Counting the vibrational levels of ²⁴Mg–⁴⁰Ar

Let ρ = r/(4.6 Å) > 0 be the scaled separation in ²⁴Mg–⁴⁰Ar, and u = 1/ρ. Without rotation, in cm⁻¹,

H = −B d²/dρ² + V, B = 0.05315, V = −87.7u⁶ − 102.8u⁸ + 134.4u¹⁰.

B belongs to the reduced mass 14.99 daltons. V was fitted to counterpoise-corrected CCSD(T) energies in a diffuse triple-zeta basis from 4.0 to 10.3 Å (rms error 4% of the depth), so its coefficients are not the true long-range constants. The rounded numbers define H, whose continuum starts at 0.

Bound the number N of negative eigenvalues, and the scattering length of this model. All claims are about this model, not about experiment.

Bounds on the scattering length, and figures marked "at least" or "at most", are rounded outwards (lower ones down, upper ones up).

The substitution ψ(ρ) = ρφ(u) turns ⟨H⟩/B into ∫(φ′² + qφ²)du, where bound states have φ(0) = 0, and

q = V/(Bu⁴) ≈ −1650u² − 1934u⁴ + 2529u⁶.

The long tail is now a finite well, since q ≥ 0 beyond u ≈ 1.12969. Bargmann's bound is the integral of u|q| over that well, about 671.84 + 670.02 − 838.43 = 503.43, so N ≤ 503.

The curve Au¹⁰ − Cu⁶ is solvable at zero energy, by u·exp(−√(A/B)u⁴/4) times Laguerre polynomials, and gains a level each time C/√(AB) passes 5, 13, 21, …. It lies under V for A = 79 and C = 135.4, as 47.7 − 102.8u² + 55.4u⁴ ≥ 0. Then C/√(AB) = 66.08, so N ≤ 8.

By Sturm's oscillation theorem, N is the number of nodes of the solution of φ″ = qφ that decays into the repulsive wall; it need not vanish at u = 0. Enclose q between staircases and integrate from a point beyond which q ≥ 0. The higher staircase, started with φ = 0, raises H and can only lose nodes. The lower one, started with φ′ = 0, can only gain them. On 8 steps of 0.15, with the phase 0.15√(−q) of each step in units of π:

u | q at most | phase | nodes so far | q at least | phase | nodes so far
1.2 to 1.05 | 1170 | – | 0 | −790 | 1.34 | 1
1.05 to 0.9 | −780 | 1.33 | 1 | −1270 | 1.70 | 3
0.9 to 0.75 | −1090 | 1.58 | 3 | −1270 | 1.70 | 5
0.75 to 0.6 | −720 | 1.28 | 4 | −1100 | 1.58 | 6
0.6 to 0.45 | −390 | 0.94 | 5 | −730 | 1.29 | 8
0.45 to 0.3 | −160 | 0.60 | 5 | −400 | 0.95 | 9
0.3 to 0.15 | −30 | 0.26 | 6 | −170 | 0.62 | 9
0.15 to 0 | 0 | – | 6 | −40 | 0.30 | 10

These staircases give 6 ≤ N ≤ 10. Once the two counts agree, no level crosses zero between the staircases, and the scattering length −4.6φ′(0)/φ(0) Å lies between theirs. Starting from u = 1.3:

steps | N | scattering length (Å) | time
16 | 7 to 8 | no bound | 20 ms
64 | 7 to 8 | no bound | 90 ms
256 | 7 to 8 | no bound | 20 ms
1024 | 8 | [89, 157] | 50 ms
4096 | 8 | [105, 121] | 200 ms
16384 | 8 | [110.6, 114.5] | 900 ms
65536 | 8 | [112.04, 112.99] | 3.4 s

So ²⁴Mg–⁴⁰Ar has exactly 8 vibrational levels in this model. Bargmann's integral is 62.9 times that, and the solvable curve is sharp. The semiclassical count, the integer part of ∫√(−q)du/π + 3/8 = 8.046, is right. Gribakin and Flambaum's estimate of the length is 14.0136(1 − tan 7.5456419π) = 111.075 Å, which is too low by at least 0.96 Å. Some other isotopes, with 65536 steps:

pair | B | semiclassical | N | scattering length (Å)
²⁴Mg–³⁶Ar | 0.05536 | 7.89 | 7 | [−24.34, −24.16]
²⁴Mg–³⁸Ar | 0.0542 | 7.97 | 7 | [−133.7, −131.5]
²⁵Mg–³⁸Ar | 0.05286 | 8.07 | 8 | [80.43, 80.88]
²⁶Mg–³⁶Ar | 0.05279 | 8.07 | 8 | [75.56, 75.95]

Gaps and ratios use the printed bounds unless stated. Intermediate decimals and uncertified values are each rounded from full precision.